Eight pairs in 12 uncorrelated levels, with a coupling of finite range in energy

A grain has 12 twofold levels at ε₁, …, ε₁₂ = 0, 1.1, 1.6, 2.3, 2.4, 3.2, 3.7, 3.7, 4.8, 8.8, 10.1, 11. With b_i† creating a pair in level i and n_i = b_i†b_i = 0 or 1, H = Σ 2ε_i n_i − Σ G_ij b_i†b_j, where G_ij = 0.6 for |i − j| ≤ 4 and 0 beyond. Bound the lowest energy E of 16 electrons that are all paired (495 states).

Bounds are rounded outwards (lower ones down, upper ones up). Gaps come from the printed numbers.

The best single filling of eight levels gives E ≤ 36 − 4.8 = 31.2. Second-order perturbation theory lowers that by 0.6²/2.2 + 0.6²/2.2 + 0.6²/3.2 + 0.6²/4.8 + … (10 terms) ≈ 0.698, to 30.502, which the bounds below show to be over E. ⟨H⟩ is linear in the positive matrix P_ij = ⟨b_i†b_j⟩ of trace 8, and a single pair's energies are ≥ −1.33, 1.08, 2.56, 3.61, 4.64, …, so E ≥ 8·(−1.33) = −10.64. Yang's cap of 8·5/12 = 10/3 on P's eigenvalues gives E ≥ (10/3)·(−1.33) + (10/3)·1.08 + (4/3)·2.56 ≥ 2.58.

Projected BCS gives E ≤ 29.920 and diagonalization gives E ≤ 29.879, a gain of 1.321 on the single filling, and gaps are shares of that. Minimizing ⟨H⟩ under more and more conditions that every state obeys (⪰ 0 marks a Gram matrix) gives lower bounds:
(1) P ⪰ 0, ⟨n_i⟩ ≤ 1 and Σ⟨n_i⟩ = 8 (78 moments, 20 ms): E ≥ 3.165, gap 2022%. This optimum has |P(1,2)| = 1.00, above √((1 − ⟨n₁⟩)(1 − ⟨n₂⟩)) = √((1 − 1.00)(1 − 1.00)), which (2) forbids.
(2) Holes, ⟨b_i b_j†⟩ ⪰ 0 (78 moments, 20 ms): E ≥ 29.799, gap 6.1%.
(3) Positive density matrices for all 66 sets of two levels (144 moments, 0.2 s): E ≥ 29.799, no gain to these digits.
(4) ⟨n_i n_j⟩ ⪰ 0 and Σ_j ⟨n_i n_j⟩ = 8⟨n_i⟩ (144 moments, 0.2 s): E ≥ 29.853, gap 2.0%.
(5) The 24 matrices ⟨m b_i†b_j + (1 − m) b_j b_i†⟩ ⪰ 0, with m = n_k or 1 − n_k and i, j ≠ k (144 moments, 0.3 s): E ≥ 29.853, no gain to these digits.
(6) Both halves of (5) separately, with Σ_(k≠i,j) ⟨n_k b_i†b_j⟩ = 7 P_ij for i ≠ j (804 moments, 0.9 s): E ≥ 29.861, gap 1.4%.
At (5), dropping (2) gives 29.843, (3) gives 29.799 and (4) gives 29.804.

Some of the moments at some of these optima (uncertified), beside the trial states':
optimum | (1) | (2) | (4) | (6) | projected BCS | diagonalization
⟨n₁⟩ | 1.00 | 1.00 | 1.00 | 1.00 | 1.00 | 1.00
⟨n₅⟩ | 1.00 | 0.95 | 0.95 | 0.95 | 0.95 | 0.95
⟨n₆⟩ | 1.00 | 0.90 | 0.90 | 0.90 | 0.91 | 0.90
⟨n₇⟩ | 1.00 | 0.84 | 0.85 | 0.85 | 0.85 | 0.85
⟨n₈⟩ | 0.76 | 0.84 | 0.86 | 0.86 | 0.85 | 0.86
⟨n₉⟩ | 0.21 | 0.45 | 0.43 | 0.43 | 0.43 | 0.43
⟨n₁₀⟩ | 0.02 | 0.04 | 0.03 | 0.03 | 0.03 | 0.03
⟨n₁₁⟩ | 0.01 | 0.02 | 0.01 | 0.01 | 0.01 | 0.01
⟨n₁₂⟩ | 0.003 | 0.01 | 0.01 | 0.01 | 0.004 | 0.005
P(8,1) | 0.87 | 0.01 | 0.01 | 0.01 | 0.01 | 0.01
P(8,7) | 0.87 | 0.16 | 0.14 | 0.14 | 0.15 | 0.14
P(8,9) | 0.40 | 0.29 | 0.27 | 0.27 | 0.28 | 0.27
P(8,10) | 0.13 | 0.12 | 0.10 | 0.10 | 0.09 | 0.09
P(8,12) | 0.05 | 0.06 | 0.06 | 0.06 | 0.04 | 0.05
P's top eigenvalue | 8.00 | 1.58 | 1.52 | 1.52 | 1.52 | 1.51

In all, E is 29.861 to 29.879, with the lower bound from step (6), whose own certificate isn't printed. Other sectors are bounded by separate runs of step (6) and of the trial states. A single electron added to level 9 blocks it and brings ε = 4.8, for an energy of 35.781 to 35.782, while 8 pairs have 29.861 to 29.879 and 9 have 39.818 to 39.822. The first minus the mean of the other two, an odd–even difference, is 0.930 to 0.943, so an unpaired electron in this level costs energy.